Chiral XY chain in the potential 1.5(1 − cos x) + 0.1(1 − cos 3x)

An infinite classical chain has planar spins at angles xᵢ, and H = Σ [W(xᵢ₊₁ − xᵢ) + V(xᵢ)], with W(d) = 1 − cos(d − a) and V(x) = 1.5(1 − cos x) + 0.1(1 − cos 3x). Bound the least energy per site, E₀, over all configurations and mean twists, for a = 50°, 75°, 80°, 125°, 130° and 175°.

Bounds are rounded outwards (lower ones down, upper ones up). Gaps come from the printed bounds.

Give the link from x to y the energy W(y − x) + (V(x) + V(y))/2 + u(y) − u(x). For any bounded u the last two terms telescope, so the cheapest link bounds E₀ from below. The symmetry (x, y) → (−y, −x) allows an odd u, so take u = Σ bₘ sin mx, with m = 1 to n. A linear program chooses the bₘ, and interval arithmetic on a refined grid, with a bound on the curvature between its points, proves each minimum. By periodicity only |y − x − a| ≤ π matters.

For a = 50°, the trial state, from a search of periodic ones, has every x = 0°. It gives E₀ ≤ 0.35722. With u = 0 a cheapest link runs from about −16° to 16°, and changes sin x by 0.55, which a chain cannot do on average. Percentages are relative to the upper bound.

n | bₘ | lower bound | gap
0 | – | 0.140 | 61%
1 | 0.77 | 0.35720 | 0.0056%

For a = 75°, the trial state has every x = 0°. It gives E₀ ≤ 0.74119. With u = 0 a cheapest link runs from about −24° to 24°, and changes sin x by 0.81.

n | bₘ | lower bound | gap
0 | – | 0.307 | 59%
1 | 0.97 | 0.74117 | 0.0027%

For a = 80°, the trial state has every x = 0°. It gives E₀ ≤ 0.82636. With u = 0 a cheapest link runs from about −26° to 26°, and changes sin x by 0.88.

n | bₘ | lower bound | gap
0 | – | 0.348 | 58%
1 | 0.905 | 0.82236 | 0.48%
2 | 0.92, 0.03 | 0.82633 | 0.0036%

For a = 125°, the trial state takes x = 0°, 95.1°, 264.9° and repeats 360° further on, a mean step of 120°. It gives E₀ ≤ 1.32352, while states with mean steps of 102.9° and 90° lie 2.1% and 3.7% higher (such comparisons use unrounded energies, and omit rivals with periods over 7 sites, which can lie closer or slightly lower). With u = 0 a cheapest link runs from about −43° to 43°, and changes sin x by 1.4.

n | bₘ | lower bound | gap
0 | – | 0.788 | 40%
1 | 0.374 | 1.2498 | 5.6%
2 | 0.348, 0.056 | 1.32212 | 0.11%

For a = 130°, the trial state takes x = 0°, 95.3°, 264.7° and repeats 360° further on, a mean step of 120°. It gives E₀ ≤ 1.33510, while states with mean steps of 102.9° and 90° lie 3.0% and 5.4% higher. With u = 0 a cheapest link runs from about −45° to 45°, and changes sin x by 1.4.

n | bₘ | lower bound | gap
0 | – | 0.843 | 37%
1 | 0.33 | 1.2753 | 4.5%
2 | 0.312, 0.043 | 1.32879 | 0.47%
3 | 0.350, 0.026, 0.044 | 1.33453 | 0.043%

For a = 175°, the trial state takes x = 40.1°, 258° and repeats 360° further on, a mean step of 180°. It gives E₀ ≤ 1.39200, while states with mean steps of 154.3° and 144° lie 5.3% and 8.8% higher. With u = 0 a cheapest link runs from about −99° to 39°, and changes sin x by 1.6. A step is skipped if the linear program's unrounded optimum gains under 0.1% on the step before.

n | bₘ | lower bound | gap
0 | – | 1.3358 | 4.0%
1 | 0.033 | 1.38789 | 0.30%
2 | – | gains under 0.1% | –
3 | 0.0060, 0.0717, 0.0480 | 1.39093 | 0.077%

The lower bounds took 3 s.